Magnetization steps of spins 1 on a centred wheel with 6 spokes

All 7 sites have spin s = 1. H = Σ J Sᵢ·Sⱼ over 12 bonds:
J = 2 on 1–2, 1–6, 2–3, 3–4, 4–5, 5–6
J = 1 on 1–7, 2–7, 3–7, 4–7, 5–7, 6–7
Bound the lowest energy E(S) of each total spin. With M the total Sᶻ, which M are provably the ground state's in H − hM?

Bounds on E(S) are rounded outwards (lower ones down, upper ones up). Gaps, steps and percentages come from the printed numbers.

The polarized state has E(7) = 6×2 + 6×1 = 18. A magnon Σ uᵢS⁻ᵢ lowers this by ε if εuᵢ = Σⱼ J sⱼ(uᵢ − uⱼ). Here Σⱼ J sⱼ is 5 on {1…6} and 6 on {7}, which leads to ε(ε − 3)²(ε − 7)³(ε − 9) = 0. The largest ε is 9. With each spin split into 2s spins 1/2, magnons are bosons whose hard cores and SᶻSᶻ repulsion (J > 0) only raise the energy, so E(7 − k) ≥ 18 − 9k, and ε is the saturation field. A mode with this ε has u = 1 on {1,3,5} and −1 on {2,4,6}, and 0 elsewhere.

For S = 2, split H − 3M into solvable pieces, whose minima add up to a lower bound. S(A) sums the spins on the sites A, and a ⊗ b → c gives the sizes of two spins and of their sum. M′ is a piece's own M:
  S₁·S₂ − M′ is least at 1 ⊗ 1 → 0: −2 − 1×0 = −2; likewise S₁·S₆, S₂·S₃, S₃·S₄, S₄·S₅ and S₅·S₆
  0.25 S₁·S(2,6) is least at 1 ⊗ 2 → 1: 0.25×(−3) = −0.75; likewise S₂·S(1,3), S₃·S(2,4), S₄·S(3,5), S₅·S(4,6) and S₆·S(1,5)
  0.25 S(1,2,7)² − 0.5M′ is least at spin 0: 0.25×0 − 0.5×0 = 0; likewise S(1,6,7)², S(2,3,7)², S(3,4,7)², S(4,5,7)² and S(5,6,7)²
Bonds in several pieces get their full J: 1 + 0.5 + 2×0.25 = 2 on 1–2; 2×0.5 = 1 on 1–7 (and bonds equivalent by symmetry). The pieces' fields total 2×1 + 2×0.5 = 3 on 1…6; 6×0.5 = 3 on 7. Subtract the squares' s(s+1) terms, 9. The sum is −6×2 − 6×0.75 − 9 = −25.5, so at M = S, E(S) ≥ −25.5 + 3S.

A moment bound minimizes ⟨H⟩ requiring only ⟨O†O⟩ ≥ 0 for spin polynomials O of a given degree (at degree 3, scalars and vectors on connected sites), and that S² acts as S(S+1) in the moments used. From degree 2 it also uses two facts about a sector's lowest state: ⟨[H, Sᵢ·Sⱼ×Sₖ]⟩ = 0, and ⟨[O, [H, O]]⟩ ≥ 0 for O = Σ c Sᵢ·Sⱼ. At S = 2 the sizes are 4 (<0.1 s), 34 (<0.1 s) and 136 (0.3 s) moments. Certified bounds on E(S), with the pieces retuned for each S:
S | multiplets | magnons ≥ | pieces ≥ | degree 1 ≥ | degree 2 ≥ | degree 3 ≥ | trial ≤
6 | 6 | 9.000 | 9.000 | 0.278 | 8.667 | 8.999 | 9.000
5 | 21 | 0.000 | 0.000 | −7.249 | 0.701 | 1.017 | 1.022
4 | 49 | −9.000 | −9.000 | −13.442 | −5.903 | −5.654 | −5.597
3 | 84 | −18.000 | −15.000 | −18.300 | −11.129 | −10.966 | −10.923
2 | 105 | −27.000 | −19.500 | −21.822 | −14.947 | −14.832 | −14.793
1 | 91 | −36.000 | −22.500 | −24.001 | −17.308 | −17.241 | −17.234
0 | 36 | −45.000 | −22.500 | −24.667 | −17.946 | −17.800 | −17.793

Relative to the spectrum's width, about 18 + 17.793 = 35.793, the worst gaps to the trial energies are 76% for magnons (at S = 0), 15% for pieces (at S = 1), 24% for degree 1 (at S = 6), 0.93% for degree 2 (at S = 6) and 0.16% for degree 3 (at S = 4).

M = S is lowest wherever its trial energy − hS is below the lower bound − hS′ of every other spin S′. That proves these steps below saturation:
  M = 0 between h = 0 and −17.241 + 17.793 = 0.552
  M = 1 between h = −17.234 + 17.8 = 0.566 and −14.832 + 17.234 = 2.402
  M = 2 between h = −14.793 + 17.241 = 2.448 and −10.966 + 14.793 = 3.827
  M = 3 between h = −10.923 + 14.832 = 3.909 and −5.654 + 10.923 = 5.269
  M = 4 between h = −5.597 + 10.966 = 5.369 and 1.017 + 5.597 = 6.614
  M = 5 between h = 1.022 + 5.654 = 6.676 and 9 − 1.022 = 7.978
  M = 6 between h = 9 − 1.017 = 7.983 and 18 − 9 = 9
The widest of these, at 1/7 of the full M, spans 20% of the saturation field.